The 5pσ level of FeH²⁶⁺ at R = 1.2 bohr

An electron in ℝ³ has H = −½Δ − 26/r_A − 1/r_B in atomic units, with A and B fixed 1.2 apart. In ξ = (r_A+r_B)/1.2 and η = (r_B−r_A)/1.2, 5pσ has axial angular momentum m = 0, 3 nodes in ξ and one node in η. We enclose the 5pσ eigenvalue E.

Bounds are rounded outwards (lower ones down, upper ones up). Gaps and percentages come from the printed numbers, unless stated otherwise.

At R = 0 the level is the 5p state of charge 27, at −729/50. 4sσ and 5pσ never cross, so at large R they end at −169/8 (n = 4 on A) and −338/25 (n = 5 on A), 5pσ with parabolic numbers n₁ = 3, n₂ = 1.

With E = −(25/18)p², 2r_Ar_B(H−E) splits into
X = −∂(ξ²−1)∂ + p²(ξ²−1) − 32.4ξ on ξ > 1 and Y = −∂(1−η²)∂ + p²(1−η²) − 30η on |η| < 1.
Let α be X's fourth eigenvalue, and β Y's second. Both grow with p, and they cancel at the p of 5pσ. So any p and λ with α ≥ λ ≥ −β prove E ≥ −(25/18)p², and the reverse inequalities prove the reverse.

For a lower bound take p = 3.21 and λ = 3.6, and put ν = 32.4/2p = 540/107 and x = 6.42(ξ−1). Expand in Laguerre functions, f = e^(−x/2) Σ cₖLₖ(x). X is the diagonal 12.84(k+1/2) − ν(ν−1) − 32.4, plus D†D with D = x d/dx + x/2 − 433/107. D†D is a sum of squares that link neighbouring k. Dropping the squares that reach k ≥ 5 can only lower X − 3.6. It leaves a diagonal tail ≥ 14.1 and this form, exact in the proof and rounded here:
−50.00c₀² − 37.16c₁² − 24.32c₂² − 11.48c₃² + 1.357c₄² + (4.047c₀ + c₁)² + (3.047c₁ + 2c₂)² + (2.047c₂ + 3c₃)² + (1.047c₃ + 4c₄)².
Gaussian elimination, here and below on the exact form, gives the pivots −33.6 (c₀), −26.4 (c₁), −14.7 (c₂), 1.17 (c₃), 2.41 (c₄). Each negative one counts an eigenvalue under λ, and with 3 negative pivots, α ≥ 3.6.

On series Σ (2l+1)uₗPₗ(η) of Legendre polynomials, Y + 3.6 has the form Σ [(2l+1)(l²+l−26.4)uₗ² + 30(l+1)(uₗ−uₗ₊₁)² + 10.3041(l+1)(l+2)(uₗ−uₗ₊₂)²/(2l+3)]. Dropping the squares that reach l ≥ 7 leaves a tail ≥ 29.6 and this symmetric 7×7 band matrix:
l | diagonal | to l+1 | to l+2 | pivot
0 | 10.47 | −30 | −6.869 | 10.5
1 | 29.16 | −60 | −12.36 | −56.8
2 | 72.53 | −90 | −17.66 | 180
3 | 144.5 | −120 | −22.90 | 118
4 | 258.2 | −150 | −28.10 | 119
5 | 392.5 | −180 | – | 132
6 | 410.9 | – | – | 33.7
With one negative pivot, β ≥ −3.6 and E ≥ −(25/18)(3.21)² ≥ −14.32.

For an upper bound keep every square, but set the coefficients with k ≥ 5 or l ≥ 7 to zero, which can only raise α and β. At p = 3.17, λ = 2.9 and ν = 1620/317, X − 2.9 gives
−49.97c₀² − 37.29c₁² − 24.61c₂² − 11.93c₃² + 0.7541c₄² + (4.110c₀ + c₁)² + (3.110c₁ + 2c₂)² + (2.110c₂ + 3c₃)² + (1.110c₃ + 4c₄)² + (0.1104c₄)²,
with pivots −33.1 (c₀), −26.1 (c₁), −14.7 (c₂), 1.04 (c₃), −2.21 (c₄), so α < 2.9. Y + 2.9 gives Σ [(2l+1)(l²+l−27.1)uₗ² + 30(l+1)(uₗ−uₗ₊₁)² + 10.0489(l+1)(l+2)(uₗ−uₗ₊₂)²/(2l+3)]:
l | diagonal | to l+1 | to l+2 | pivot
0 | 9.599 | −30 | −6.699 | 9.60
1 | 26.76 | −60 | −12.06 | −67.0
2 | 68.43 | −90 | −17.23 | 162
3 | 138.7 | −120 | −22.33 | 106
4 | 250.7 | −150 | −27.41 | 93.7
5 | 416.7 | −180 | – | 77.3
6 | 648.6 | – | – | −54.5
With 2 negative pivots, β < −2.9 and E < −13.95.

Keeping N Laguerre and L Legendre terms, and tuning p, gives these bounds on E. The spreads are the distances between the two bounds on α, and on β, at the true p.
N | L | α spread | β spread | lower | upper | gap/(−E) | time
0 | 0 | – | – | −33.0 | none | – | 6 ms
5 | 3 | 0.0005 | 30 | −20.8 | −9.9 | 78% | 7 ms
5 | 5 | 0.0005 | 6 | −15.5 | −13.3 | 16% | 8 ms
5 | 7 | 0.0005 | 0.7 | −14.23 | −14.00 | 1.6% | 7 ms
5 | 9 | 0.0005 | 0.009 | −14.0422 | −14.0389 | 0.024% | 8 ms
5 | 11 | 0.0005 | 4×10⁻⁵ | −14.03945 | −14.03927 | 0.0013% | 7 ms
6 | 11 | 6×10⁻⁶ | 4×10⁻⁵ | −14.039393 | −14.039377 | 0.00011% | 9 ms
8 | 13 | 1×10⁻⁸ | 6×10⁻⁸ | −14.039379803 | −14.039379779 | 1.7×10⁻⁷% | 10 ms
The first row, with no squares, solves 14p + 16.2/p − 262.44/p² = 60.4. With long cuts but one whole group of squares omitted, the bound is −23.4 without 30(1−η) (67% too low), −17.8 without D†D (27% too low) and −16.2 without p²(1−η²) (15% too low).

Uncertified, the eigenfunctions of X and Y for 5pσ have ⟨ξ⟩ = 1.981, ⟨ξ²⟩ = 4.705, ⟨η⟩ = 0.665 and ⟨η²⟩ = 0.497. So ⟨1/r_A⟩ = (5/3)(1.981 + 0.665)/(4.705 − 0.497) = 1.05, ⟨1/r_B⟩ = (5/3)(1.981 − 0.665)/(4.705 − 0.497) = 0.521. Their unrounded values give ⟨−½Δ⟩ = 13.7 and, by the virial theorem, dE/dR = 0.25.

Changing the number of η nodes from 1, cuts that reach a gap of 0.01% before rounding give:
level | ξ, η nodes | p | N | L | E
4sσ | 3, 0 | 3.9 | 5 | 9 | [−21.654, −21.652]
5pσ | 3, 1 | 3.2 | 5 | 10 | [−14.040, −14.039]
6dσ | 3, 2 | 2.7 | 6 | 10 | [−9.9040, −9.9029]
7fσ | 3, 3 | 2.3 | 7 | 11 | [−7.4152, −7.4150]
8gσ | 3, 4 | 2.0 | 8 | 11 | [−5.8222, −5.8217]